Weighted clusters for the spin-1/2 ring-exchange model on the stacked deltoidal trihexagonal lattice, J = (1, 1, 1, 1, 1), K = 1

Spins 1/2 sit on the infinite stacked deltoidal trihexagonal lattice (identical layers directly above each other). Its 3D cell has six sites (A, B1 to B3, C1, C2), and B1(−1,1,0) is B1 shifted by (−1,1,0) cells. Each cell's 18 bonds form five symmetry classes:
class 1, J₁ = 1: A–B1, A–B1(−1,1,0), A–B2, A–B2(−1,0,0), A–B3, A–B3(0,1,0) (in a layer, making sheets)
class 2, J₂ = 1: B1–C1, B1–C2, B2–C1(0,1,0), B2–C2, B3–C1, B3–C2(−1,0,0) (in a layer, making sheets)
class 3, J₃ = 1: B1–B1(0,0,1), B2–B2(0,0,1), B3–B3(0,0,1) (between layers, making chains)
class 4, J₄ = 1: A–A(0,0,1) (between layers, making chains)
class 5, J₅ = 1: C1–C1(0,0,1), C2–C2(0,0,1) (between layers, making chains)
H = Σ J Sᵢ·Sⱼ + K Σ R counts each bond once, with K = 1 and ħ = 1. Each cell has a term R on the rings A–A(0,0,1)–B1(−1,1,1)–B1(−1,1,0), A–A(0,0,1)–B1(0,0,1)–B1, A–A(0,0,1)–B2(−1,0,1)–B2(−1,0,0), A–A(0,0,1)–B2(0,0,1)–B2, A–A(0,0,1)–B3(0,0,1)–B3 and A–A(0,0,1)–B3(0,1,1)–B3(0,1,0). It is the cyclic permutation of the four spins plus its inverse. Bound the ground-state energy per site, e.

Bounds are rounded outwards (lower ones down, upper ones up). Unless stated otherwise, gaps and percentages come from the printed numbers.

Let c₁, c₂, c₃, c₄, c₅ be the means of ⟨S·S⟩ over each class and r that of ⟨R⟩ over the rings. Then e = c₁ + c₂ + 0.5 c₃ + (1/6)c₄ + (1/3)c₅ + r. One bond has S·S = −3/4, 1/4 at total spin 0, 1, with levels −0.75, 0.25. R lies between −2 and 2. Term by term, e ≥ −3 × 0.75 − 2 = −4.2500.

Any state bounds e from above. These repeat a unit along the given cell vectors, perhaps with commuting or disjoint gates on top, so that interval arithmetic can evaluate them on the infinite lattice.
optimized unit | repeated by | e ≤
twelve unentangled spins | (1,0,0) (0,1,0) (0,0,2) | −0.8096
one 16-site and two 4-site clusters | (1,0,0) (0,1,2) (0,1,−2) | −1.0691
one 16-site and two 4-site clusters joined by five 4-site and one 3-site gate | (1,0,0) (0,1,0) (0,0,4) | −1.1709

For Anderson's cluster bound, spread one cell's total couplings, 6 for c₁, 6 for c₂, 3 for c₃, 1 for c₄, 2 for c₅ and 6 for r, over the matching terms in a cluster, to make an operator W. Averaged over its symmetry copies, ⟨W⟩ = 6e in the ground state, so e ≥ λ/6 for its lowest eigenvalue λ. The weights can be tuned, and other terms added with weights that cancel over equivalent places, since neither changes that average. These are five of 38 clusters tried with tuned weights, each the best trade-off of bound and simplicity in its size range, except III, picked as a weaker contrast:
I, a hexagon with four of its 22 neighbours: A, B1, C1, C1(0,0,1), B3(0,0,1), A(0,0,1), B3, B1(0,0,1), C1(0,0,−1), C1(0,0,2)
II, a hexagon with six of its 21 neighbours: A, B1, B1(0,0,1), C1(0,0,1), B3(0,0,1), B3, C1, A(0,0,1), C1(0,0,2), A(0,0,−1), B1(0,0,−1), B3(0,0,−1)
III, a class-3 bond with its ten neighbours: B1, B1(0,0,1), B1(0,0,−1), B1(0,0,2), C1, C2, C1(0,0,1), C2(0,0,1), A, A(0,0,1), A(1,−1,0), A(1,−1,1)
IV, a hexagon with seven of its 21 neighbours: A, B1, B1(0,0,1), C1(0,0,1), B3(0,0,1), B3, C1, A(0,0,1), C1(0,0,2), A(0,0,−1), B1(0,0,−1), B3(0,0,−1), B2(0,−1,1)
V, a hexagon with eight of its 22 neighbours and two further sites: A, B1, C1, C1(0,0,1), B3(0,0,1), A(0,0,1), B3, B1(0,0,1), C1(0,0,−1), C1(0,0,2), B1(0,0,−1), B3(0,0,2), A(0,0,−1), A(0,0,2), B3(0,0,−1), B1(0,0,2)

The table has certified lower bounds on e, with the number of free weights in brackets. The gap is from a row's best bound to the best trial state's energy, relative to 1.4209, that state's depth below the infinite-temperature energy 0.25.
cluster | sites | bonds by class | equal weights | tuned weights | added pair terms | added four-site terms | gap | seconds
I | 10 | 4+4+2+1+3 | −2.4749 | −2.4657 (1) | −2.4598 (3) | −2.4568 (13) | 90% | 0.2
II | 12 | 6+4+4+2+2 | −2.0450 | −2.0113 (7) | −1.9772 (23) | not run | 57% | 0.6
III | 12 | 4+4+3+2+2 | −2.4946 | −2.4719 (1) | −2.4366 (3) | −2.3587 (17) | 84% | 1
IV | 13 | 6+5+4+2+2 | −2.0501 | −2.0064 (8) | −1.9627 (29) | not run | 56% | 2
V | 16 | 8+8+6+3+3 | −2.0183 | −1.9259 (6) | −1.9144 (18) | not run | 52% | 26
On V, tuned weights close 11% of the gap from −2.0183 and added pair terms 1.4%.

Number the sites of V from 1 to 16. Each row's terms share its weight evenly.
for | terms | equal weight | mean in a ground state of that W | tuned weight
c₁ | 1–2, 1–7, 5–6, 6–8 | 3 | −0.127 | 5.3
c₁ | 11–13, 12–14, 13–15, 14–16 | 3 | −0.246 | 0.7
c₂ | 2–3, 3–7, 4–5, 4–8 | 3 | −0.199 | 5.8
c₂ | 9–11, 9–15, 10–12, 10–16 | 3 | −0.252 | 0.2
c₃ | 2–8, 5–7 | 1 | −0.121 | 1.4
c₃ | 2–11, 5–12, 7–15, 8–16 | 2 | −0.214 | 1.6
c₄ | 1–6 | 1/3 | −0.085 | 0.4
c₄ | 1–13, 6–14 | 2/3 | −0.053 | 0.6
c₅ | 3–4 | 2/3 | −0.276 | 1.1
c₅ | 3–9, 4–10 | 4/3 | −0.526 | 0.9
r | 1–6–5–7, 1–6–8–2 | 2 | −1.075 | 3
r | 6–14–12–5, 6–14–16–8, 13–1–2–11, 13–1–7–15 | 4 | −1.498 | 3
Equal weights let r be −1.498 on 6–14–12–5 but −1.075 on the equivalent 1–6–5–7. Tuning gives these two terms the weights 0.75 and 1.5, and both means become −1.278 in a mixture of the tuned W's lowest states. For total Sᶻ = 0, 1, 2, 3, 4, W's lowest levels are −11.5566, −11.4192, −11.1265, −10.8363, −10.3292, and no other sector goes below the least of them. With these rounded weights, interval Cholesky factorization proves W ≥ −11.5567, so e ≥ −1.9262. The table's −1.9259 comes from a separate certificate, with the weights tuned to seven decimals.

That optimum still tells apart operators that the lattice makes equivalent. Added terms equalize the sets (a), (b) and (c) in turn, each the best of up to four tried, using four of the twelve further free weights.
set | added terms | mean just before its turn | weight
(a) | S·S on 2–7, 5–8 | 0.081 | −0.9
(a) | S·S on 11–15, 12–16 | 0.140 | 0.9
(b) | S·S on 2–4, 3–5, 3–8, 4–7 | 0.111 | −0.1
(b) | S·S on 2–9, 5–10, 7–9, 8–10 | 0.127 | 1.3
(b) | S·S on 3–11, 3–15, 4–12, 4–16 | 0.101 | −1.2
(c) | S·S on 2–10, 5–9, 7–10, 8–9 | −0.079 | 0.8
(c) | S·S on 3–12, 3–16, 4–11, 4–15 | −0.108 | −0.8
The twelve earlier weights are now 5.2, 0.8, 5.8, 0.2, 1.5, 1.5, 0.5, 0.5, 1, 1, 3, 3. With this rounding, W ≥ −11.5036, so e ≥ −1.9173, a gain of 0.0089. With unrounded weights, the three steps bring 61%, 17% and 22% of the gain. The table's −1.9144 comes from a separate certificate, with all 18 free weights tuned to seven decimals.

The best lower bound is the table's entry for V with added pair terms, whose certificate isn't printed. So −1.9144 ≤ e ≤ −1.1709, which is 0.3613 to 1.1048 below the unentangled state's −0.8096. Diagonalizing 18 sites with periods (1,0,1) (1,−1,−1) (0,0,3) gives an uncertified −1.2267.
uncertified mean | optimum of cluster V | best trial state | difference × coefficient in e
c₁ | −0.1637 | −0.0528 | 0.1109
c₂ | −0.2490 | −0.1799 | 0.0691
c₃ | −0.1928 | −0.2231 | −0.0152
c₄ | −0.0733 | 0.0698 | 0.0239
c₅ | −0.3822 | −0.3477 | 0.0115
r | −1.2657 | −0.7224 | 0.5433
The last column adds up to 0.7435, which is cluster V's gap.

Retuning cluster IV, without added terms, at other values of K gives these bounds, beside some of its uncertified means:
K | e ≥ | r
0.25 | −1.1051 | −0.61
0.5 | −1.3358 | −1.21
0.75 | −1.6619 | −1.36
1.25 | −2.3568 | −1.41
1.5 | −2.7101 | −1.42
2 | −3.4221 | −1.43
Used as a trial state at another K, the original ground state has energy e + (r)(K − 1), which can't be below that row's bound. Since e ≤ −1.1709, K = 0.25 gives r ≤ (−1.1051 + 1.1709)/(−0.75) ≤ −0.087.